LiHe₂⁶⁺ as a scalene triangle: a lower bound from the local energy of a combination of Slater functions

An electron moves around these fixed nuclei, with positions (x, y, z) in bohr:
  1: charge 3 at (−0.1, 0.3, 0)
  2: charge 2 at (−0.9, −0.6, 0)
  3: charge 2 at (1, −0.5, 0)
E is the ground-state energy. In atomic units, without the constant repulsion between the nuclei, H = −∇²/2 + V, where V is the sum over the nuclei of −(charge)/(distance from the nucleus). Write Δ for ∇².
A variational calculation with many Gaussians gives E ≈ −7.733 (computed). The task is to prove a lower bound without a basis set.

Terms that are alike share a coefficient, and are written as sums:
  Σ is over all the nuclei
  Σ_A is over nucleus 1
  Σ_B is over nucleus 2
  Σ_C is over nucleus 3
  Σ_K is over the pair (1, 2), 1.2 apart
  Σ_L is over the pair (1, 3), 1.4 apart
  Σ_M is over the pair (2, 3), 1.9 apart
  Σ_T is over the triple (1, 2, 3)
Inside a sum, a, b and d are the electron's distances from the first, second and third nucleus. So |∇a| = 1 and Δa = 2/a, and c = ∇a·∇b is the cosine of the angle between the directions to the two nuclei. Also r² = x² + y² + z².

For a positive function P, which may have cusps but no kink across a surface, the local energy of φ = P is
  W = Hφ/φ = V − ΔP/(2P).
For any state ψ, integration by parts gives ⟨ψ|H − W|ψ⟩ = ∫|∇ψ − ψ∇φ/φ|²/2 ≥ 0, so E ≥ inf W (Barta's inequality). If P is a linear combination of fixed functions, W ≥ a given bound is one linear constraint on the coefficients for each point, so the best bound comes from linear programs, and needs no integrals. Only a few constraints are active. Adding a multiple of f to P changes W at the rate ((V − W)f − Δf/2)/P. The sum of these rates, weighted by the active constraints' Lagrange multipliers, is the rate at which the best bound starts to change, so it gives the coefficient's sign. The exception is an f that outgrows P far away, as a negative coefficient would then make P negative. Limits are for ε → 0⁺. Where W diverges, the constraint is that its leading coefficient is not negative, and the rates are those of that coefficient. The rates use the printed coefficients. Multipliers and optimized values are only computed. The multipliers add up to 1, apart from those where W diverges, and negligible ones are left out. “Proved” means that P > 0 and W ≥ the bound were verified for all configurations by interval arithmetic on boxes, with 1/r as a coordinate far away, and with each pole bounded through its coefficient. Proved bounds are rounded down, and the gaps and their percentages come from the bounds and E as printed.

Far away, W tends to −k²/2 if P falls off as exp(−kr), so the bound can only approach E if k ≤ √(−2E) ≈ 3.93. Start with equal orbitals on all the nuclei, P = Σ(exp(−3.6a)). At a nucleus, W has a pole with coefficient 3.6/P minus the charge. For one nucleus of each kind:
  nucleus 1: P ≈ 1.021, coefficient 0.526
  nucleus 2: P ≈ 1.014, coefficient 1.550
  nucleus 3: P ≈ 1.009, coefficient 1.568
No pole is negative, and E ≥ −10.4 is proved, which leaves a gap of 2.7 to the computed E. W is lowest at (0, −0.38, 0), 0.69 from nucleus 1, which is constraint (1).

Each new term comes from a scan of simple ones, with exponents and constants sized from the variational calculation. Every candidate in turn is added, with all the coefficients roughly optimized, and is set aside if that fails or makes them very large. One of the rest is picked by how close its bound comes to the computed E, with a penalty for a long formula. The other candidates shown are sampled afterwards, favouring those that gain, but leaving out any that beat it or nearly tie. Pairs of the candidates shown are tried too, though some may be skipped. A pair is kept only if it looks clearly better than those tried that include the term picked and have no tiny coefficient. The search also tries dropping a term that it added earlier. These tries are reported only when they are adopted.

Round 1. About 130 candidates are tried for a term βf, including these:
  f = x² exp(−6√(0.5 + r²)), Δf = (2 + 36r²x²/(0.5 + r²) + 6r²x²/((0.5 + r²)√(0.5 + r²)) − 42x²/√(0.5 + r²)) exp(−6√(0.5 + r²)).
  f = Σ_T(exp(−1.2a − 1.2b − 1.2d)).
  f = Σ_B(a² exp(−3.6a)), Δf = Σ_B((6 − 21.6a + 12.96a²) exp(−3.6a)). It outgrows P far away, so β ≥ 0.
  f = x² exp(−6√(0.2 + r²)), Δf = (2 + 36r²x²/(0.2 + r²) + 6r²x²/((0.2 + r²)√(0.2 + r²)) − 42x²/√(0.2 + r²)) exp(−6√(0.2 + r²)).
With all the coefficients optimized again:
  f | rate at (1) | best β | bound
  x² exp(−6√(0.5 + r²)) | −0.055 | no gain (meaning under about 1% of what is left to gain)
  Σ_T(exp(−1.2a − 1.2b − 1.2d)) | 1.7 | 4.8 | −8.84
  Σ_B(a² exp(−3.6a)) | 0.74 | 4.8 | −9.92
  x² exp(−6√(0.2 + r²)) | −0.20 | no gain
Keep Σ_T(exp(−1.2a − 1.2b − 1.2d)), so that P = Σ(exp(−3.6a)) + β Σ_T(exp(−1.2a − 1.2b − 1.2d)).
With β = 5, E ≥ −8.85 is proved, which leaves a gap of 1.1.
At the optimum, the active constraint is:
  (1) (−0.393, 0.186, 0.001), 0.31 from nucleus 1: multiplier 1

Round 2. About 130 candidates are tried for a term γf, including these:
  f = Σ_B(exp(−3.6a)), Δf = Σ_B((12.96 − 7.2/a) exp(−3.6a)).
  f = Σ_M((a − b) exp(−3.6a)), Δf = Σ_M((2/a − 2/b − 14.4 + 7.2b/a + 12.96a − 12.96b + 7.2c) exp(−3.6a)).
  f = Σ_M(exp(−3a − 3b)), Δf = Σ_M((−6/a − 6/b + 18 + 18c) exp(−3a − 3b)).
  f = Σ_L((a + b) exp(−1.8a − 1.8b)), Δf = Σ_L((2/a − 3.6(a + b)/a + 2/b − 3.6(a + b)/b − 7.2(1 + c) + 6.48(1 + c)(a + b)) exp(−1.8a − 1.8b)). It outgrows P far away, so γ ≥ 0.
With all the coefficients optimized again:
  f | rate at (1) | best γ | bound
  Σ_B(exp(−3.6a)) | −0.44 | −0.92 | −8.47
  Σ_M((a − b) exp(−3.6a)) | 0.50 | 0.37 | −8.64
  Σ_M(exp(−3a − 3b)) | −0.0075 | −21 | −8.70
  Σ_L((a + b) exp(−1.8a − 1.8b)) | −0.18 | no gain
Keep Σ_B(exp(−3.6a)), so that P = Σ(exp(−3.6a)) + β Σ_T(exp(−1.2a − 1.2b − 1.2d)) + γ Σ_B(exp(−3.6a)).
With γ = −0.9 and β = 4, E ≥ −8.49 is proved, which leaves a gap of 0.76.

Round 3. About 130 candidates are tried for a term δf, including these:
  f = Σ_K((a − b)² exp(−1.8a − 1.8b)), Δf = Σ_K((4(a − b)/a − 3.6(a − b)²/a − 4(a − b)/b − 3.6(a − b)²/b + 4(1 − c) + 6.48(1 + c)(a − b)²) exp(−1.8a − 1.8b)).
  f = Σ_A(a exp(−3.6a)), Δf = Σ_A((2/a − 14.4 + 12.96a) exp(−3.6a)). It outgrows P far away, so δ ≥ 0.
  f = y exp(−3.6√(0.5 + r²))/(0.5 + r²), Δf = (−18y/((0.5 + r²)√(0.5 + r²)) − 10y/(0.5 + r²)² + 12.96r²y/(0.5 + r²)² + 18r²y/((0.5 + r²)²√(0.5 + r²)) + 8r²y/(0.5 + r²)³) exp(−3.6√(0.5 + r²)).
  f = Σ_M(a exp(−3.6b)), Δf = Σ_M((2/a − 7.2a/b + 12.96a − 7.2c) exp(−3.6b)). It outgrows P far away, so δ ≥ 0.
  f = Σ_L(exp(−3.6a)/(1 + b)), Δf = Σ_L((−7.2/(a(1 + b)) + 12.96/(1 + b) − 2/(b(1 + b)²) + 7.2c/(1 + b)² + 2/(1 + b)³) exp(−3.6a)).
  f = Σ_M((b − a) exp(−3.6b)), Δf = Σ_M((−2/a + 2/b − 14.4 + 7.2a/b − 12.96a + 12.96b + 7.2c) exp(−3.6b)).
With all the coefficients optimized again:
  f | best δ | bound
  Σ_K((a − b)² exp(−1.8a − 1.8b)) | 0.12 | −8.46
  Σ_A(a exp(−3.6a)) | 0.22 | −8.37
  y exp(−3.6√(0.5 + r²))/(0.5 + r²) | 0.94 | −8.29
  Σ_M(a exp(−3.6b)) | no gain
  Σ_L(exp(−3.6a)/(1 + b)) | 0.056 | −8.45
  Σ_M((b − a) exp(−3.6b)) | 0.14 | −8.44
Keep y exp(−3.6√(0.5 + r²))/(0.5 + r²), so that P = Σ(exp(−3.6a)) + β Σ_T(exp(−1.2a − 1.2b − 1.2d)) + γ Σ_B(exp(−3.6a)) + δy exp(−3.6√(0.5 + r²))/(0.5 + r²).
With δ = 0.9, γ = −0.9 and β = 4.9, E ≥ −8.31 is proved, which leaves a gap of 0.58.
At the optimum, the active constraints are:
  (1) (−0.41, 0.31, 0), 0.31 from nucleus 1: multiplier 0.52
  (2) (−1.16, −0.07, 0), 0.59 from nucleus 2: multiplier 0.19
  (3) (−0.61, 0.33, 0), 0.51 from nucleus 1: multiplier 0.19
  (4) (0.01, −0.19, 0), 0.50 from nucleus 1: multiplier 0.1

Round 4. So far k = 3.6. Try other values in P = Σ(exp(−ka)) + β Σ_T(exp(−ka/3 − kb/3 − kd/3)) + γ Σ_B(exp(−ka)) + δy exp(−k√(0.5 + r²))/(0.5 + r²), with k/3 rounded up to two digits, optimizing the coefficients for each:
  k = 2.8: −9.71
  k = 3.1: −8.84
  k = 3.4: −8.32
  k = 3.6: −8.29
  k = 3.9: −8.79
So k stays at 3.6.

Round 5. About 130 candidates are tried for a term ηf, including these:
  f = Σ_K(ab exp(−3a − 3b)), Δf = Σ_K((2a/b + 2b/a − 6a(2 + c) − 6b(2 + c) + 2c + 18ab(1 + c)) exp(−3a − 3b)).
  f = Σ_K(exp(−2.88a − 0.72b)), Δf = Σ_K((−5.76/a − 1.44/b + 0.5184(17 + 8c)) exp(−2.88a − 0.72b)).
  f = Σ_A(a exp(−3.6a)). It outgrows P far away, so η ≥ 0.
  f = Σ_L((a² − b²) exp(−10a)), Δf = Σ_L((−60a + 20b²/a + 100a² − 100b² + 40bc) exp(−10a)).
  f = Σ_L((a² − b²) exp(−6a)), Δf = Σ_L((−36a + 12b²/a + 36a² − 36b² + 24bc) exp(−6a)).
With all the coefficients optimized again:
  f | rates at (1), (2), (3), (4) | weighted sum | best η | bound
  Σ_K(ab exp(−3a − 3b)) | 0.00089, 0.20, 0.082, 0.038 | 0.058 | 1.2 | −8.26
  Σ_K(exp(−2.88a − 0.72b)) | 0.78, 0.16, 0.74, 0.23 | 0.60 | 0.26 | −8.22
  Σ_A(a exp(−3.6a)) | 0.37, 0.13, 0.93, 0.46 | 0.44 | 0.038 | −8.28
  Σ_L((a² − b²) exp(−10a)) | 3.2, 0.023, 1.6, 0.77 | 2.0 | no gain
  Σ_L((a² − b²) exp(−6a)) | −1.7, 0.50, 1.3, 2.3 | −0.31 | no gain
Keep Σ_K(exp(−2.88a − 0.72b)), so that P = Σ(exp(−3.6a)) + β Σ_T(exp(−1.2a − 1.2b − 1.2d)) + γ Σ_B(exp(−3.6a)) + δy exp(−3.6√(0.5 + r²))/(0.5 + r²) + η Σ_K(exp(−2.88a − 0.72b)).
With η = 0.26, δ = 0.8, γ = −0.85 and β = 4.5, E ≥ −8.24 is proved, which leaves a gap of 0.51.
At the optimum, the active constraints are:
  (1) (−1.1, 0.08, 0.01), 0.71 from nucleus 2: multiplier 0.43
  (2) (0.09, 0.35, 0), 0.20 from nucleus 1: multiplier 0.33
  (3) (0.73, 0.42, 0), 0.84 from nucleus 1: multiplier 0.16
  (4) (0.05, −0.18, 0), 0.50 from nucleus 1: multiplier 0.08

Round 6. About 130 candidates are tried for a term ζf, including these:
  f = Σ_K(b exp(−3.6a)), Δf = Σ_K((2/b − 7.2b/a + 12.96b − 7.2c) exp(−3.6a)). It outgrows P far away, so ζ ≥ 0.
  f = Σ_M(a exp(−3.6b)). It outgrows P far away, so ζ ≥ 0.
  f = Σ_C(exp(−3.6a)), Δf = Σ_C((12.96 − 7.2/a) exp(−3.6a)).
  f = Σ_L(exp(−2.88a − 0.72b)), Δf = Σ_L((−5.76/a − 1.44/b + 0.5184(17 + 8c)) exp(−2.88a − 0.72b)).
With all the coefficients optimized again:
  f | rates at (1), (2), (3), (4) | weighted sum | best ζ | bound
  Σ_K(b exp(−3.6a)) | −0.62, 3.2, 0.50, −0.94 | 0.79 | 0.62 | −8.12
  Σ_M(a exp(−3.6b)) | −0.0083, −0.30, −0.41, −0.54 | −0.21 | no gain
  Σ_C(exp(−3.6a)) | −0.015, −0.21, −0.27, −0.30 | −0.14 | −0.92 | −8.13
  Σ_L(exp(−2.88a − 0.72b)) | −0.19, 0.57, 0.49, 0.44 | 0.22 | 0.53 | −8.19
Keep Σ_K(b exp(−3.6a)), so that P = Σ(exp(−3.6a)) + β Σ_T(exp(−1.2a − 1.2b − 1.2d)) + γ Σ_B(exp(−3.6a)) + δy exp(−3.6√(0.5 + r²))/(0.5 + r²) + η Σ_K(exp(−2.88a − 0.72b)) + ζ Σ_K(b exp(−3.6a)).
With ζ = 0.6, η = 2.4, δ = 1.3, γ = −0.69 and β = 7.54, E ≥ −8.13 is proved, which leaves a gap of 0.40.

In all, P = Σ(exp(−3.6a)) + 7.54 Σ_T(exp(−1.2a − 1.2b − 1.2d)) − 0.69 Σ_B(exp(−3.6a)) + 1.3y exp(−3.6√(0.5 + r²))/(0.5 + r²) + 2.4 Σ_K(exp(−2.88a − 0.72b)) + 0.6 Σ_K(b exp(−3.6a))
gives E ≥ −8.13. The gap is 5.1% of the binding energy, −E.